Low levels of an ion with a frozen exponential core, bounded by tangent power laws

In the continuum in three dimensions, H = −½∇² + V(r) in atomic units, with V(r) = −6/r − 2(1/r + 3)e^(−6r). A level (n,ℓ) has n radial nodes and angular momentum ℓ. Bound (0,0), (0,1), (1,0), (0,3), (2,0), (1,2), (0,4), (1,3) and (3,0), with errors relative to each level's binding energy.

Bounds are rounded outwards (lower ones down, upper ones up). Errors and gaps come from the printed numbers.

Here V′ = 6/r² + (2/r² + 12/r + 36)e^(−6r) is positive, and V″ = −12/r³ − 4(1 + 6r + 18r² + 54r³)e^(−6r)/r³. If V is a convex function of h(r), each tangent c + a h lies below V and bounds every level from below, by min–max. Concavity gives upper bounds. Any contact radius t is valid. The tables round the best t, and give the tangent's a and c, the level in the potential a h, and the bound that results. Errors are measured from the middle of the node count's intervals, in the last table.

For h = −1/r, rV″ + 2V′ = −216r e^(−6r) is negative, so V is concave in h. Then a = 6 + (2 + 12t + 36t²)e^(−6t) and c = (6 + 36t)e^(−6t). The Coulomb levels give E ≤ c − 0.5a²/N², with N = n + ℓ + 1. This is best where t³V′ = 6t + 2t(1 + 6t + 18t²)e^(−6t) equals N².
level | N | t | a | c | level of a h | upper | error
(0,0) | 1 | 0.126 | 7.9174 | 4.947 | −31.343 | −26.39 | 1.5%
(0,1) | 2 | 0.61 | 6.585 | 0.719 | −5.420 | −4.70 | 5.1%
(1,0) | 2 | 0.61 | 6.585 | 0.719 | −5.420 | −4.70 | 12%
(0,3) | 4 | 2.7 | 6.000027 | 0.000010 | −1.125010 | −1.12500 | 0.038%
(2,0) | 3 | 1.5 | 6.012 | 0.007 | −2.008 | −2.00 | 10%
(1,2) | 4 | 2.7 | 6.00003 | 0.00001 | −1.12501 | −1.1250 | 0.73%
(0,4) | 5 | 4.2 | 6.00000001 | 0.000000002 | −0.720000002 | −0.7200000 | 0.0011%
(1,3) | 5 | 4.2 | 6.00000 | 2×10⁻⁹ | −0.720000 | −0.71999 | 0.046%
(3,0) | 4 | 2.7 | 6.00003 | 0.00001 | −1.12501 | −1.125 | 7.5%

For h = −1/r^(3/2), rV″ + 5V′/2 = 3/r² + (1/r² + 6/r + 18 − 216r)e^(−6r) is positive, so V is convex in h. Then a = 4√t + 4√t (1 + 6t + 18t²)e^(−6t)/3 and c = (−2/(3t) + 2 + 24t)e^(−6t) − 2/t. By scaling, E ≥ c + 0.5ε(2a)⁴, where ε is a node-count bound for −∇² − 1/r^(3/2).
level | ε | t | a | c | level of a h | lower | error
(0,0) | −0.29863 | 0.089 | 1.5843 | −24.44 | −15.05 | −39.5 | 47%
(0,1) | −0.0026538 | 0.5 | 3.2274 | −3.369 | −2.303 | −5.68 | 15%
(1,0) | −0.011156 | 0.28 | 2.6546 | −5.961 | −4.432 | −10.40 | 95%
(0,3) | −0.000032362 | 2.5 | 6.32464 | −0.8000 | −0.4143 | −1.215 | 8.0%
(2,0) | −0.0014003 | 0.65 | 3.497 | −2.741 | −1.675 | −4.42 | 99%
(1,2) | −0.000055882 | 2.1 | 5.797 | −0.952 | −0.505 | −1.46 | 29%
(0,4) | −0.0000080925 | 3.9 | 7.8994 | −0.5128 | −0.2521 | −0.765 | 6.2%
(1,3) | −0.000012278 | 3.4 | 7.376 | −0.5882 | −0.2907 | −0.879 | 22%
(3,0) | −0.00030303 | 1.16 | 4.352 | −1.696 | −0.870 | −2.57 | 111%

From below, V ≥ −8/r gives E ≥ −32/N²: −32.0 for (0,0), −8.00 for (0,1), −8.00 for (1,0), −2.00 for (0,3), −3.56 for (2,0), −2.00 for (1,2), −1.280 for (0,4), −1.280 for (1,3) and −2.00 for (3,0).

A validated node count gives the true levels. They are shown with the gap between the best bounds above, the uncertified mean radius, and the local power 1 + rV″/V′ there:
level | E between | envelope gap | ⟨r⟩ | power
(0,0) | −26.783 and −26.782 | 21% | 0.192 | −1.06
(0,1) | −4.953 and −4.952 | 20% | 0.746 | −1.16
(1,0) | −5.323 and −5.322 | 62% | 0.853 | −1.13
(0,3) | −1.125425 and −1.125424 | 8.0% | 3.00 | −1.00
(2,0) | −2.223 and −2.222 | 70% | 2.03 | −1.00
(1,2) | −1.13324 and −1.13323 | 30% | 3.47 | −1.00
(0,4) | −0.7200080 and −0.7200079 | 6.2% | 4.58 | −1.00
(1,3) | −0.720324 and −0.720323 | 22% | 5.25 | −1.00
(3,0) | −1.2157 and −1.2156 | 72% | 3.71 | −1.00

Of the eight steps between these levels in order of energy, the envelopes prove (0,0) < (1,0), (0,1) < (2,0) and (0,3) < (1,3). Concavity in −1/r itself (Baumgartner–Grosse–Martin) puts (1,0) below (0,1), (1,2) below (0,3) and (1,3) below (0,4), in fact by 0.37, 0.0078 and 0.00032.